Weighted clusters for the spin-1 bilinear-biquadratic model on the pendant-spin hexaboride net, J = (1, 1, 1), b = −0.5

Spins 1 sit on the infinite hexaboride net with one extra site hanging from every site. Its 3D cell has twelve sites (A1 to A6, B1 to B6), and A5(1,0,0) is A5 shifted by (1,0,0) cells. Each cell's 21 bonds form three symmetry classes:
class 1, J₁ = 1: A1–A2, A1–A3, A1–A4, A1–A6, A2–A3, A2–A4, A2–A5, A3–A5, A3–A6, A4–A5, A4–A6, A5–A6 (making octahedra)
class 2, J₂ = 1: A1–A5(1,0,0), A2–A6(0,−1,0), A3–A4(0,0,−1) (making dimers)
class 3, J₃ = 1: A1–B1, A2–B2, A3–B6, A4–B5, A5–B4, A6–B3 (to the pendant sites, making dimers)
H = Σ J [Sᵢ·Sⱼ + b (Sᵢ·Sⱼ)²] counts each bond once, with b = −0.5 and ħ = 1. Bound the ground-state energy per site, e.

Bounds are rounded outwards (lower ones down, upper ones up). Gaps and percentages come from the printed numbers.

Let c₁, c₂, c₃ be the means of ⟨S·S⟩ over each class and q₁, q₂, q₃ those of ⟨(S·S)²⟩ over each class. Then e = c₁ + 0.25 c₂ + 0.5 c₃ − 0.5 q₁ − 0.125 q₂ − 0.25 q₃. One bond has S·S = −2, −1, 1 at total spin 0, 1, 2, with levels −4, −1.5, 0.5. Term by term, e ≥ −(7/4) × 4 = −7.0000.

Any state bounds e from above. These repeat a unit along the given cell vectors, perhaps with commuting or disjoint gates on top, so that interval arithmetic can evaluate them on the infinite lattice.
optimized unit | repeated by | e ≤
24 unentangled spins | (1,1,0) (1,0,1) (0,1,1) | −2.7898
two 10-site and four 1-site clusters | (1,1,0) (1,0,1) (0,1,1) | −3.0938
two 10-site and four 1-site clusters joined by six 3-site gates | (1,0,0) (0,1,1) (0,1,−1) | −3.2289

For Anderson's cluster bound, spread one cell's total couplings, 12 for c₁, 3 for c₂, 6 for c₃, −6 for q₁, −1.5 for q₂ and −3 for q₃, over the matching terms in a cluster, to make an operator W. Averaged over its symmetry copies, ⟨W⟩ = 12e in the ground state, so e ≥ λ/12 for its lowest eigenvalue λ. The weights can be tuned, and other terms added with weights that cancel over equivalent places, since neither changes that average. These are five of 20 clusters tried with tuned weights, each the best trade-off of bound and simplicity in its size range, except IV, picked as a weaker contrast:
I, a class-3 bond with three of its five neighbours: A1, B1, A5(1,0,0), A3, A4
II, a class-2 bond with four of its ten neighbours: A1, A5(1,0,0), B1, A2, A3, A4
III, A1 with its six neighbours and one further site: A1, A5(1,0,0), B1, B4(1,0,0), A2, A3, A4, A6
IV, A1 with five of its six neighbours and two further sites: A1, A2, A3, A4, A6, A5, A5(1,0,0), B4
V, A1 with its six neighbours and two further sites: A1, A2, A3, A4, A6, A5, A5(1,0,0), B1, B4(1,0,0)

The table has certified lower bounds on e, with the number of free weights in brackets. The gap is from a row's best bound to the best trial state's energy, relative to 2.0622, that state's depth below the infinite-temperature energy −7/6.
cluster | sites | bonds by class | equal weights | tuned weights | added pair terms | added four-site terms | gap | seconds
I | 5 | 2+1+1 | −4.2945 | none free | none free | none free | 52% | <0.1
II | 6 | 5+1+1 | −4.0246 | −3.5462 (4) | −3.5455 (8) | −3.5265 (14) | 14% | 0.3
III | 8 | 8+1+2 | −4.0927 | −3.4707 (4) | −3.4685 (6) | none free | 12% | 1
IV | 8 | 12+1+1 | −4.4201 | −3.9792 (4) | −3.9174 (6) | −3.9107 (12) | 33% | 0.7
V | 9 | 12+1+2 | −3.8053 | −3.4704 (6) | −3.4455 (10) | not run | 11% | 3
On V, tuned weights close 58% of the gap from −3.8053 and added pair terms 4.3%. The 6 sites of II beat the 8 of IV by 0.3842.

Number the sites of III from 1 to 8. Each row's terms share its weight evenly.
for | terms | equal weight | mean in a ground state of that W | tuned weight
c₁ | 1–5, 1–6, 1–7, 1–8 | 6 | −0.007 | 8.6
c₁ | 5–6, 5–7, 6–8, 7–8 | 6 | −1.448 | 3.4
c₂ | 1–2 | 3 | −0.791 | 3
c₃ | 1–3 | 3 | −1.842 | 6.2
c₃ | 2–4 | 3 | −1.869 | −0.2
q₁ | 1–5, 1–6, 1–7, 1–8 | −3 | 1.441 | −6
q₁ | 5–6, 5–7, 6–8, 7–8 | −3 | 2.871 | 0
q₂ | 1–2 | −1.5 | 1.983 | −1.5
q₃ | 1–3 | −1.5 | 3.643 | −2.1
q₃ | 2–4 | −1.5 | 3.670 | −0.9
Equal weights let c₁ be −1.448 on 5–6 but −0.007 on the equivalent 1–5. Tuning gives these two terms the weights 0.85 and 2.2, and both means become −0.526 in a mixture of the tuned W's lowest states. For total Sᶻ = 0, 1, 2, 3, 4, W's lowest levels are −41.6621, −41.6621, −41.6621, −41.6005, −41.4831, and no other sector goes below the least of them. With these rounded weights, interval Cholesky factorization proves W ≥ −41.6621, so e ≥ −3.4719. The table's −3.4707 comes from a separate certificate, with the weights tuned to seven decimals.

That optimum still tells apart operators that the lattice makes equivalent. Added terms equalize the set below, the best of up to four tried, using one of the two further free weights.
added terms | mean beforehand | weight
S·S on 1–4 | 0.820 | −2.42
S·S on 2–3 | 0.836 | 2.42
The ten earlier weights are now 8.6, 3.4, 3, 6.13, −0.13, −6.06, 0.06, −1.5, −2.21, −0.79. With this rounding, W ≥ −41.6291, so e ≥ −3.4691, a gain of 0.0028. The table's −3.4685 comes from a separate certificate, with all six free weights tuned to seven decimals.

The best lower bound is the table's entry for V with added pair terms, whose certificate isn't printed. So −3.4455 ≤ e ≤ −3.2289, which is 0.4391 to 0.6557 below the unentangled state's −2.7898. Diagonalizing 12 sites with periods (1,0,0) (0,1,0) (0,0,1) gives an uncertified −3.1183, which the upper bound rules out for the infinite lattice.
uncertified mean | optimum of cluster V | best trial state | difference × coefficient in e
c₁ | −0.5296 | −0.3904 | 0.1392
c₂ | −0.9941 | −0.8074 | 0.0467
c₃ | −1.5651 | −1.6094 | −0.0222
q₁ | 1.7517 | 1.6418 | 0.0550
q₂ | 2.1232 | 1.9368 | 0.0233
q₃ | 2.9741 | 3.0759 | −0.0255
The last column adds up to 0.2165, which differs from cluster V's gap of 0.2166 owing to rounding.

Retuning cluster III, without added terms, at other values of b gives these bounds, beside some of its uncertified means:
b | e ≥ | q₁ | q₂ | q₃
−1.1 | −5.7941 | 1.82 | 2.08 | 3.18
−0.9 | −5.0112 | 1.80 | 2.09 | 3.15
−0.7 | −4.2360 | 1.77 | 2.10 | 3.11
−0.3 | −2.7191 | 1.71 | 2.13 | 2.95
−0.1 | −1.9878 | 1.65 | 2.14 | 2.80
0.3 | −0.6307 | 1.50 | 2.04 | 2.27
Used as a trial state at another b, the original ground state has energy e + (q₁ + 0.25 q₂ + 0.5 q₃)(b + 0.5), which can't be below that row's bound. Since e ≤ −3.2289, b = 0.3 gives q₁ + 0.25 q₂ + 0.5 q₃ ≥ (−0.6307 + 3.2289)/0.8 ≥ 3.247 and b = −1.1 gives q₁ + 0.25 q₂ + 0.5 q₃ ≤ (−5.7941 + 3.2289)/(−0.6) ≤ 4.276.